Band bottom of a hexagonal array of antidots with space group P6₃/mmc

A particle in the infinite continuum has H = −∇²/(4π²) + V. The cell is spanned by two unit vectors 120° apart and a perpendicular one of length 1.6. With centres in fractional coordinates, V = 1.5 in balls of radius 0.24 centred at (1/3, 2/3, 0.05), (1/3, 2/3, 0.45), (2/3, 1/3, 0.55) and (2/3, 1/3, 0.95); and V = 0 elsewhere. Bound its least energy E₀.

Bounds are rounded outwards (lower ones down, upper ones up), and each term in a sum's upper bound is rounded up. Percentage widths come from the printed numbers.

The balls fill f = 4×(4π/3)×0.24³/(1.6×√3/2) ≈ 0.1671597 of the cell. So ⟨V⟩ ≈ 0.2507396, its variance is σ² ≈ 0.31324, and 0 ≤ E₀ ≤ 0.2508. Wave vectors are listed in the reciprocal basis, so exp(2πi G·r) is periodic for integers G = (h, j, l), and |G|² = (4/3)[h² + hj + j² + (75/256)l²]. The ground state is periodic, and every wave but the constant has kinetic energy t = |G|² ≥ 0.390625. Temple's bound is ⟨V⟩ − σ²/(0.390625 − ⟨V⟩) ≥ −1.99, no better than min V. Capping all those t at 0.390625 lowers H to 0.390625 + V minus 0.390625 times the projector on the constant. So E is a lower bound if 0.390625 + V − E is positive, with harmonic mean at least 0.390625. At E = 0.0533 that mean is 1/(0.1671597/1.837325 + 0.8328403/0.337325) ≈ 0.39063.

The Fourier coefficients are V(G) = V f F S, where F = 3(sin x − x cos x)/x³ at x = 2π|G| × radius, and S is the mean of exp(−2πi G·r) over the centres. Let w sum |V(G)|² over a set of equivalent G, so that by Parseval the w total σ². Among the first shells, it vanishes for (0, 0, 1), (0, 0, 3) and (1, 1, 1). Off the constant, H ≥ t, so by the Schur complement any E below 0.390625 with Σ w/(t − E) ≤ ⟨V⟩ − E is a lower bound. Try E = 0.1192, with F and w calculated from unrounded values:

G | count | t | x | F | S | w | w/(t − 0.1192) ≤
(1, 0, 0) | 6 | 4/3 | 1.74 | 0.728 | −0.5 | 0.049961 | 0.04115
(0, 0, 2) | 2 | 1.5625 | 1.88 | 0.687 | 0.809 | 0.038834 | 0.02691
(1, 0, 1) | 12 | 331/192 | 1.98 | 0.659 | −0.268 | 0.023469 | 0.01463
(1, 0, 2) | 12 | 139/48 | 2.57 | 0.479 | −0.405 | 0.028303 | 0.01020
(1, 1, 0) | 6 | 4 | 3.02 | 0.341 | 1 | 0.043845 | 0.01130

The remaining 0.1288, or 41% of σ², has t ≥ 931/192 and adds at most 0.02724. The total, 0.13143, is under ⟨V⟩ − E ≥ 0.13153, so E₀ ≥ 0.1192, which beats 0.0533.

Now keep all waves below t = Λ, and write [g] for a function's matrix in them. Schur's bound subtracts ([V²] − [V]²)/(Λ − E) from [V]. Capping the kinetic energy at Λ replaces [V] by [1/(Λ + V − E)]⁻¹ − Λ + E, since a positive g is at least [1/g]⁻¹. Either way, E is a lower bound if t plus that matrix has no eigenvalue below E.

waves | Λ | Ritz (upper) | Schur | capped | width/(⟨V⟩ − E₀) | time
1 | 0.391 | 0.26 | −0.25 | 0.05 | 265% | 4 ms
23 | 2.90 | 0.187 | 0.143 | 0.153 | 43% | 6 ms
43 | 4.39 | 0.177 | 0.159 | 0.162 | 19% | 8 ms
135 | 8.85 | 0.1733 | 0.1668 | 0.1675 | 7.3% | 35 ms
391 | 52/3 | 0.1720 | 0.1698 | 0.1699 | 2.7% | 0.3 s
989 | 31.1 | 0.17158 | 0.17065 | 0.17067 | 1.1% | 2.4 s

So 0.17067 ≤ E₀ ≤ 0.17158. The table's percentages take ⟨V⟩ − E₀ as 0.0791596. From 135 waves on, the width falls about as Λ^−1.5. The Ritz state has kinetic energy 0.056, and 7.7% of its weight in the balls, which fill 17%.

Second-order perturbation theory has Σw/t ≈ 0.037471 + 0.024854 + 0.013613 + 0.009774 + 0.010961, plus at most 0.02657. Its energy, in [0.1274, 0.1541], is provably too low.

At other strengths:

V scaled by | ⟨V⟩ | capped, one wave | E₀ from 391 waves
−1 | −0.2507 | −1.1916 | [−0.4021, −0.3964]
0.25 | 0.0627 | 0.0334 | [0.05630, 0.05649]
1 | 0.2507 | 0.0533 | [0.1699, 0.1720]
4 | 1.0030 | 0.0619 | [0.333, 0.346]